Onsager's lower bound for Cm⁵⁹⁺

Cm⁵⁹⁺ (rubidium-like curium) has 37 electrons and a fixed nucleus, with H = Σᵢ(−½∇ᵢ² − 96/rᵢ) + W (continuum, nonrelativistic, atomic units), where W sums 1/rᵢⱼ over 666 pairs. Bound its lowest energy E by replacing W with a one-electron potential.

Bounds are rounded outwards (lower ones down, upper ones up). Gaps and percentages come from the printed numbers.

The Hartree–Fock determinant [Kr] 4d ²D gives E ≤ −25605. Its repulsion, 4274, is a spherical Hartree energy of 4601 less X = 327 for exchange and self-interaction. Dropping W leaves hydrogenic shells with 2, 8, 18 and 9 electrons, so E ≥ −96²(2/2 + 8/8 + 18/18 + 9/32) = −30240.

Smear each electron into a unit cloud ∝ exp(−|x − xᵢ|²/s²). By Newton's theorem two clouds repel by at most 1/rᵢⱼ, and the 37 clouds minus any screening charge σ have positive Coulomb energy, a square that we drop. If σ is a sum of Gaussians with charges q and radii a,

W ≥ Σᵢu(rᵢ) − D,  u(r) = Σq erf(r/√(a² + s²))/r − 1/(√(2π)s),  D = ΣΣqq′/√(π(a² + a′²)).

The electrons are now independent, so E is at least the sum of the 37 lowest levels of −½∇² − 96/r + u, less D. One Gaussian, with q = 32.1, a = 0.1 and s = 0.034, makes u = 32.1 erf(r/√0.011156)/r − 1/(0.034√(2π)) and D = 32.1²/(0.1√(2π)) ≤ 4110.75. Sturm counts bound the levels from below, per electron: 1s² −4280.08, 2s² −860.84, 2p⁶ −850.40, 3s² −313.41, 3p⁶ −303.55, 3d¹⁰ −280.56, 4s² −167.65, 4p⁶ −163.22, 4d −154.04, so E ≥ −22106.62 − 4110.75 ≥ −26218.

Mean radii run from 0.016 to 0.31, so let each electron take, at each r, the allowed s that makes u largest. Each row refits the parameters (the first four rows start from the later ones), and its gap is measured from −25605.

Gaussians in σ | total charge | allowed widths | E ≥ | gap | gap/X | seconds
1 | 32.1 | 0.034 | −26218 | 613 | 1.87 | 0.7
4 | 37.2 | 0.03 | −26114 | 509 | 1.56 | 0.7
4 | 37.1 | 0.019, 0.051 | −25986 | 381 | 1.17 | 0.6
4 | 37 | 0.017, 0.037, 0.084 | −25952 | 347 | 1.06 | 0.8
1 | 31.6 | all | −26093 | 488 | 1.49 | 0.4
2 | 35.3 | all | −25931 | 326 | 0.997 | 0.6
3 | 36.7 | all | −25915 | 310 | 0.948 | 1
4 | 37 | all | −25913 | 308 | 0.942 | 2

Of the first row's gap, more Gaussians alone remove 17%, free widths alone 20%, and both 50%.

With the single width 0.03, (q, a) = (1.4, 0.033), (4.2, 0.043), (17.4, 0.1), (14.2, 0.24) gives D ≤ 4312.27 and, per electron, the lower bounds 1s² −4248.18, 2s² −852.10, 2p⁶ −837.02, 3s² −308.61, 3p⁶ −299.16, 3d¹⁰ −278.54, 4s² −157.91, 4p⁶ −153.44, 4d −144.53, so E ≥ −21801.25 − 4312.27 ≥ −26114.

The last row's (q, a) = (1.6, 0.015), (5.7, 0.041), (17.5, 0.11), (12.2, 0.26) gives D ≤ 4438.44 (the unrounded sum of self-energies near 68.1, 316, 1111, 228 and cross terms near 236, 285, 84.6, 959, 298, 853). At a few radii, with one term for each Gaussian and the smeared electron's self-energy last, adding the terms as rounded:

r | best s | u(r) | screened charge 96 − ru
0.01 | 0.011 | 88 + 149 + 178 + 53 − 36 = 432 | 91.7
0.02 | 0.014 | 67 + 139 + 176 + 53 − 28 = 407 | 87.9
0.05 | 0.022 | 31.7 + 99.3 + 165.0 + 52.1 − 18.1 = 330.0 | 79.5
0.1 | 0.037 | 16.0 + 56.4 + 136.0 + 50.0 − 10.8 = 247.6 | 71.2
0.2 | 0.068 | 8.0 + 28.5 + 85.0 + 43.2 − 5.9 = 158.8 | 64.2
0.5 | 0.20 | 3.20 + 11.39 + 34.93 + 23.64 − 1.99 = 71.17 | 60.4

Its lowest levels, beside those of the bare nucleus:

subshell | electrons | −96²/2n² | level ≥ | running sum
1s | 2 | −4608 | −4191.74 | −8383.48
2s | 2 | −1152 | −843.15 | −10069.78
2p | 6 | −1152 | −823.15 | −15008.68
3s | 2 | −512 | −304.68 | −15618.04
3p | 6 | −512 | −294.99 | −17387.98
3d | 10 | −512 | −276.91 | −20157.08
4s | 2 | −288 | −150.70 | −20458.48
4p | 6 | −288 | −146.19 | −21335.62
4d | 1 | −288 | −138.09 | −21473.71

So E ≥ −21473.71 − 4438.44 ≥ −25913, and the gap of 308 is 1.2% of the upper bound's size and 7.2% of the repulsion. Deleting each Gaussian in turn, without refitting, costs 62, 339, 1173 and 230.

Evaluating each step in the determinant splits the gap (uncertified):

source | first row | last row
smearing | 289.9 | 136.1
square: clouds about their spherical mean | 219.8 | 169.0
square: that mean minus σ | 95.2 | 0.3
the rest: orbital relaxation, mesh and rounding | 8.1 | 2.6

The hole energy, u minus the potential of σ, stands in for exchange. Per electron:

orbital | ⟨r⟩ | s there | exchange | hole energy | ratio
1s | 0.016 | 0.012 | −33.9 | −51.5 | 1.5
2s | 0.066 | 0.027 | −14.0 | −24.3 | 1.7
2p | 0.055 | 0.024 | −14.0 | −27.1 | 1.9
3s | 0.16 | 0.054 | −6.93 | −12.6 | 1.8
3p | 0.15 | 0.051 | −6.80 | −13.4 | 2.0
3d | 0.13 | 0.045 | −6.56 | −14.3 | 2.2
4s | 0.31 | 0.11 | −3.24 | −6.52 | 2.0
4p | 0.30 | 0.11 | −2.90 | −6.74 | 2.3
4d | 0.29 | 0.10 | −2.93 | −6.96 | 2.4

Summed over the determinant's electrons, hole energies overshoot exchange by 35, 99, 128 and 34 in shells n = 1, 2, 3 and 4. The gap is 2.3 times the 4d orbital's binding energy, 136.